The quadrupole moment Θ_xx of OCHCHCHCHCHCHO from energy bounds alone

C₆H₆O₂ is the planar all-trans zigzag O–CH–CH–CH–CH–CH–CH–O, numbered 1 to 8 in that order. Its chain bonds lie in the yz plane at ±30° to +y, with the even atoms towards +z, and all its angles are 120°. Its bonds, and their symmetric copies, are O1–C2 = 1.22, C2–C3 = 1.47, C3–C4 = 1.36, C4–C5 = 1.45 and C–H = 1.09 Å. Ĥ is the Coulomb Hamiltonian of 8 π electrons (50 more are frozen) in 8 orbitals: π₁² π₂² π₃² π₄² of Hartree–Fock (RHF) in cc-pVDZ, and the 4 virtual π combinations closest to the STO-3G space. Its rounded integrals define a finite-basis problem, not the continuum one. Energies are in mEh, with totals counted from E(RHF) = −380.404 Eh. The Fock levels are π₁ −551 (20% each on O1 and O8), π₂ −541 (26% each on O1 and O8), π₃ −465 (26% each on C4 and C5), π₄ −352 (28% each on C3 and C6), π₅ 99 (17% each on C3 and C6), π₆ 213 (22% each on C2 and C7), π₇ 317 (22% each on C2 and C7) and π₈ 381 (21% each on C4 and C5). Percentages are uncertified weights of orbitals on atoms and, below, of vectors in excitations i → a of the RHF determinant (only the largest are listed).

ψ is the lowest of 900 ¹Ag states (in C₂h), and A is the quadrupole moment Θ_xx, ½Σq(3x² − r²) over all charges q, about the centre of nuclear charge (in ea₀²). Operators are projected on these states. Enclose ⟨A⟩ in ψ from the concavity of the lowest energy of Ĥ + λA, using a sharp floor under the second level and these trial states, found anew at each λ in fixed orbitals: configuration interaction with at most a given number of unpaired electrons, the seniority. Bounds are rounded outwards. Widths are taken from the printed bounds; other table entries, intermediate steps and diagnostics use unrounded values.

As exceptions, the worked example's bounds on ⟨A⟩, its δ, each λ* and ratios quoted in the text come from the printed numbers. The Ritz bound U is rounded up, and Temple's L down.

Shell by shell, RHF gives −98.856 (nuclei and frozen electrons) + 2×17.654 (π₁) + 2×22.085 (π₂) + 2×8.011 (π₃) + 2×6.723 (π₄) ≈ 10.09. A's spectrum lies between A₋ = −81 and A₊ = 86. With ψ as a trial state, the lowest ¹Ag level of Ĥ + λ(A − 10) obeys E₀(λ) ≤ E₀(0) + λ(⟨A⟩ − 10). So ⟨A⟩ is enclosed by a Ritz bound U ≥ E₀(0) and Temple's L = E − σ²/(β − E) ≤ E₀(±λ), where E and σ are a trial state's mean energy and spread. β is the second level (at λ = 0, 23% π₄² → π₅²) rounded down, and is proved by an untimed Cholesky factorization after lifting the lowest state. λ is in mEh per ea₀².

Seniority 2 (310 functions) has U = −30.1. At λ = 20, L = −215.88 − 267.44²/(−56 + 215.88) ≈ −663.3, so ⟨A⟩ ≥ 10 + (−663.3 + 30.1)/20 ≈ −22. At λ = −20, L = −197.58 − 213.98²/(−50 + 197.58) ≈ −507.9, so ⟨A⟩ ≤ 10 + (−30.1 + 507.9)/20 ≈ 34.
λ | E | σ | β | L | ⟨A⟩
−50 | −971.1 | 548 | −1182 | none | –
−20 | −197.6 | 214 | −50 | −507.9 | ≤ 34
−10 | −72.5 | 234 | 135 | −336.3 | ≤ 41
−5 | −39.7 | 262 | 173 | −361.6 | ≤ 77
0 | −30.2 | 284 | 179 | −416.4 | –
5 | −44.6 | 294 | 157 | −473.4 | ≥ −79
10 | −81.6 | 291 | 110 | −523.5 | ≥ −40
20 | −215.9 | 267 | −56 | −663.3 | ≥ −22
50 | −1039.8 | 472 | −1240 | none | –

Summed over excited states, the uncertified curvature −E₀″(0) is χ = 2×8.96²/412 (52% π₄ → π₆) + 2×4.95²/424 (8.3% π₁ π₃ → π₅²) + 2×4.25²/517 (41% π₄ → π₈) + 2×3.78²/562 (32% π₂ → π₆) + … ≈ 0.693. If the uncertainty δ = U − L(0) = 386.3 and χ stayed constant, ±λ would give a width of 2δ/λ + χλ, which is least, 46, at λ* = √(772.6/0.693) ≈ 33. Of the actual 56, rounding aside, about 58% comes from the errors of L, 28% from curvature and the rest from the error of U. Upper bounds E cannot replace L: doing so at λ = ±2 would claim [8.55, 10.48], and miss the true 7.79.

For each trial space, trying round λ in a range set by λ*, the excitation gap and A's spread, and with the width in units of 2.30, the distance from RHF's 10.09 to the uncertified true 7.79:
trial | dimension | ms each | δ | λ* | best λ tried | lower | upper | width
RHF | 1 | <0.1 | 480 | 37 | ±10 | A₋ | A₊ | 73
seniority 0 | 70 | 0.5 | 420 | 35 | ±10 | −73 | 76 | 65
seniority 2 | 310 | 4 | 390 | 33 | ±20 | −22 | 34 | 24
seniority 4 | 766 | 45 | 18 | 7.2 | ±5 | 1 | 13 | 5.2
seniority 6 | 886 | 74 | 8.8 | 5.0 | ±5 | 4.2 | 11.1 | 3.0

From seniority 2 to seniority 6, δ shrinks 44-fold and the width 8.1-fold. Every interval contains the RHF value, 10.09, so the direction of the correlation shift is not decided. ⟨A⟩ is positive, as seniority 4 is the first to prove. Of the uncertified shift, −2.30, changes of occupation (chiefly π₂ −0.063, π₃ −0.069, π₄ −0.102, π₅ +0.119 and π₆ +0.076) supply −0.21. The other −2.09 is off-diagonal, A_pq times the density matrix, with its largest terms from π₄–π₆ (2×6.01×(−0.0506) ≈ −0.61), π₃–π₅ (2×6.01×(−0.0285) ≈ −0.34) and π₂–π₆ (2×4.30×(−0.0344) ≈ −0.30).

Varying C4–C5, with new orbitals, seniority 6 gives:
C4–C5 | RHF value | β − U | δ | λ | lower | upper
1.30 Å | 10.23 | 269 | 7.6 | ±5 | 4.7 | 11.1
1.45 Å | 10.09 | 287 | 8.8 | ±5 | 4.2 | 11.1
1.60 Å | 9.97 | 307 | 9.5 | ±5 | 3.8 | 11.2
1.70 Å | 9.89 | 319 | 9.8 | ±5 | 3.6 | 11.1